A Delsarte–Yudin test of the axes through a Reed–Solomon code of length 11 and dimension 2 over GF(11) as a ground state of 1/r⁴ on ℝP¹⁰⁹

N = 121 undirected axes in ℝ¹¹⁰ act as classical particles. Two at an angle θ have the distance r = sin θ. The energy E sums 1/r⁴ over all 7260 pairs, and E₀ is its minimum. The candidate is the axes through the values of all polynomials of degree below 2 over GF(11) at 11 fixed points, with each symbol replaced by a vertex of a regular simplex in ℝ¹⁰ centred at 0 and the whole vector normalized.

Bounds are rounded outwards (lower ones down, upper ones up). Unlike other decimals, differences from a bound (also as percentages) use its printed value.

Words that differ in w places have the inner product 1 − (1/10)w. Any 2 symbols determine a word, so inclusion–exclusion counts its partners as 110 at w = 10, 10 at w = 11. For axes these inner products are squared.

With t = cos²θ, a pair has f(t) = 1/(1 − t)². The zonal polynomials of ℝP¹⁰⁹ are P₁ = (110t − 1)/109, P₂ = (4256t² − 224t + 1)/4033, P₃ = (520144t³ − 66120t² + 1710t − 5)/455729, … Decimals are calculated from unrounded values, and then rounded.
t | partners n | f | P₁ | P₂ | P₃
0 | 110 | 1 | −1/109 | 1/4033 | −5/455729
1/100 | 10 | 10000/9801 | 1/1090 | −509/2520625 | 1.3184×10⁻⁵
So E/N = ½ Σ n f = 589055/9801. The candidate's structure factors S_k = 1 + Σ n P_k are S₁ = 0, S₂ = 516857/504125, S₃ = 0.99892, so it's a 1-design. Any configuration's S_k are sums of squares, and for h = Σ c_k P_k,
2E/N = 121c₀ − h(1) + Σ n (f − h) + Σ_(k≥1) c_k S_k.
A bound needs h ≤ f and c₁, c₂, … ≥ 0.

Interpolating f at its own 0, 1/100, 1/100 gives Newton coefficients 1, 19900/9801, 3.0815244, and h = 1.0189285 + 2.1421228 P₁ + 2.9200629 P₂. It proves E₀/N ≥ 58.604, and misses the candidate by (c₂S₂)/2 ≈ 1.50.

With S₁ = 0 the 120 partners have the mean t = 1/1200, so Jensen's inequality suggests a tangent nearby. At t = 1/1000, f = 1.002003 and f′ = 2.006012, so the tangent is h = 1.0182335 + 1.9877755 P₁. The slack f − h = (1000000/997002999)(t − 1/1000)²(2999 − 2000t)/(1 − t)² is nonnegative on [0, 1). Hence E₀/N ≥ (121c₀ − h(1))/2 ≈ (121 × 1.0182335 − 3.006009)/2, and
60.10012 ≤ E₀/N ≤ 60.10153.

These bounds differ by 0.00141, which is 0.14% of the 1.04 saved over random positions. Of the slack, 11.8% comes from t = 0 and 88.2% from t = 1/100.